Proving the ground-state spin of a seven-site cluster with 10 bonds as a site energy varies

The seven sites have one orbital each, and the 10 bonds are 1–2–3–4–5–6, 1–5, 1–6, 2–7, 3–6 and 4–6. The Hamiltonian is H = −Σ tᵢⱼhᵢⱼ + U Σ nᵢ↑nᵢ↓, where hᵢⱼ = Σσ (c†ᵢσ cⱼσ + h.c.) hops along a bond. The hopping tᵢⱼ is −0.5 on 2–7, and −1 on the other bonds, with U = 8.

Let H(λ) be this Hamiltonian with the energy of sites 4 and 5 raised by λ. E(S) is the finite model's lowest energy with five electrons and total spin S. Which spin is lowest at each point of 0.5 ≤ λ ≤ 4?

Lower bounds are rounded down, intervals where the spin is proved are rounded inwards, and those that contain a crossing outwards. Percentages come from the printed intervals.

Values on a grid prove nothing in between, but each E is a minimum of functions linear in λ, and so is concave. It therefore lies above the chord through any two lower bounds, between their points, and below the straight line ⟨H(λ)⟩ of any one trial state, whose slope is that state's occupation of the shifted sites. The lower bounds below come from verified Cholesky factorizations (the numbers of multiplets are 490 for S = 1/2 and 224 for S = 3/2; 0.6 s in all), and the lines from the lowest state at each point, rounded upwards.

λ | E(1/2) ≥ | line above E(1/2) | E(3/2) ≥ | line above E(3/2) | other spins ≥
0.5 | −4.4384 | −5.1272 + 1.378λ | −4.3825 | −5.0355 + 1.3062λ | −3.3317
1 | −3.7827 | −5.0266 + 1.244λ | −3.7664 | −4.9208 + 1.1546λ | −2.6811
1.2 | −3.5394 | −4.9661 + 1.1891λ | −3.5422 | −4.8466 + 1.0872λ | −2.4315
1.5 | −3.2152 | −4.6778 + 0.9752λ | −3.2321 | −4.6995 + 0.9784λ | −2.1269
1.8 | −2.9402 | −4.4816 + 0.8564λ | −2.9559 | −4.507 + 0.8618λ | −1.9105
2 | −2.7773 | −4.3204 + 0.7716λ | −2.7916 | −4.3551 + 0.7819λ | −1.7833
2.2 | −2.6322 | −4.1214 + 0.677λ | −2.6432 | −4.1886 + 0.7026λ | −1.6686
2.5 | −2.4583 | −3.6292 + 0.4684λ | −2.4496 | −3.9242 + 0.5899λ | −1.5169
3 | −2.2764 | −3.173 + 0.2989λ | −2.1957 | −3.4942 + 0.4329λ | −1.3098
4 | −2.0483 | −2.7416 + 0.1734λ | −1.8704 | −2.8356 + 0.2414λ | −1.0166

The lines above E(1/2) from λ = 3 and 4 meet at λ ≈ 3.4375, at a height of −2.1455. The nearest rival chord, under E(3/2), is at −2.0534 there and clears both ends too, so S = 1/2 on that whole interval. Between λ = 2.5 and 2.2, the chord under E(3/2) minus the line −3.6292 + 0.4684λ above E(1/2) goes from 0.0086 to −0.04448, which gives S = 1/2 from 2.5 down to 2.46. Between λ = 2.2 and 2.5, the chord under E(1/2) minus the line −4.1886 + 0.7026λ above E(3/2) goes from 0.01068 to −0.0262, which gives S = 3/2 from 2.2 up to 2.28. The points were chosen one at a time, each near the middle of a long stretch that was still open. Using every interval's chords and the lines from its two ends, they decide this much:

point added | proved | share of the range left open
0.5 and 4 | S = 1/2 on (0.5, 0.58) and (3.68, 4) | 89%
2 | S = 1/2 on (0.5, 0.67) and (3.39, 4); S = 3/2 on (1.96, 2.03) | 76%
3 | S = 1/2 on (0.5, 0.67) and (2.73, 4); S = 3/2 on (1.96, 2.04) | 57%
1 | S = 1/2 on (0.5, 1.06) and (2.73, 4); S = 3/2 on (1.94, 2.04) | 45%
1.5 | S = 1/2 on (0.5, 1.09) and (2.73, 4); S = 3/2 on (1.4, 1.66) and (1.86, 2.04) | 34%
2.5 | S = 1/2 on (0.5, 1.09) and (2.47, 4); S = 3/2 on (1.4, 1.66) and (1.86, 2.09) | 25%
2.2 | S = 1/2 on (0.5, 1.09) and (2.46, 4); S = 3/2 on (1.4, 1.66) and (1.86, 2.28) | 20%
1.2 | S = 1/2 on (0.5, 1.15) and (2.46, 4); S = 3/2 on (1.19, 1.66) and (1.86, 2.28) | 12%
1.8 | S = 1/2 on (0.5, 1.15) and (2.46, 4); S = 3/2 on (1.19, 2.28) | 6.3%

The doublet and the quartet cross somewhere in 1.15 ≤ λ ≤ 1.19. At λ = 1.2 their lines' slopes are 1.1891 and 1.0872, so raising λ favours the quartet. The quartet and the doublet cross somewhere in 2.28 ≤ λ ≤ 2.46. At λ = 2.5 their lines' slopes are 0.5899 and 0.4684, so raising λ favours the doublet.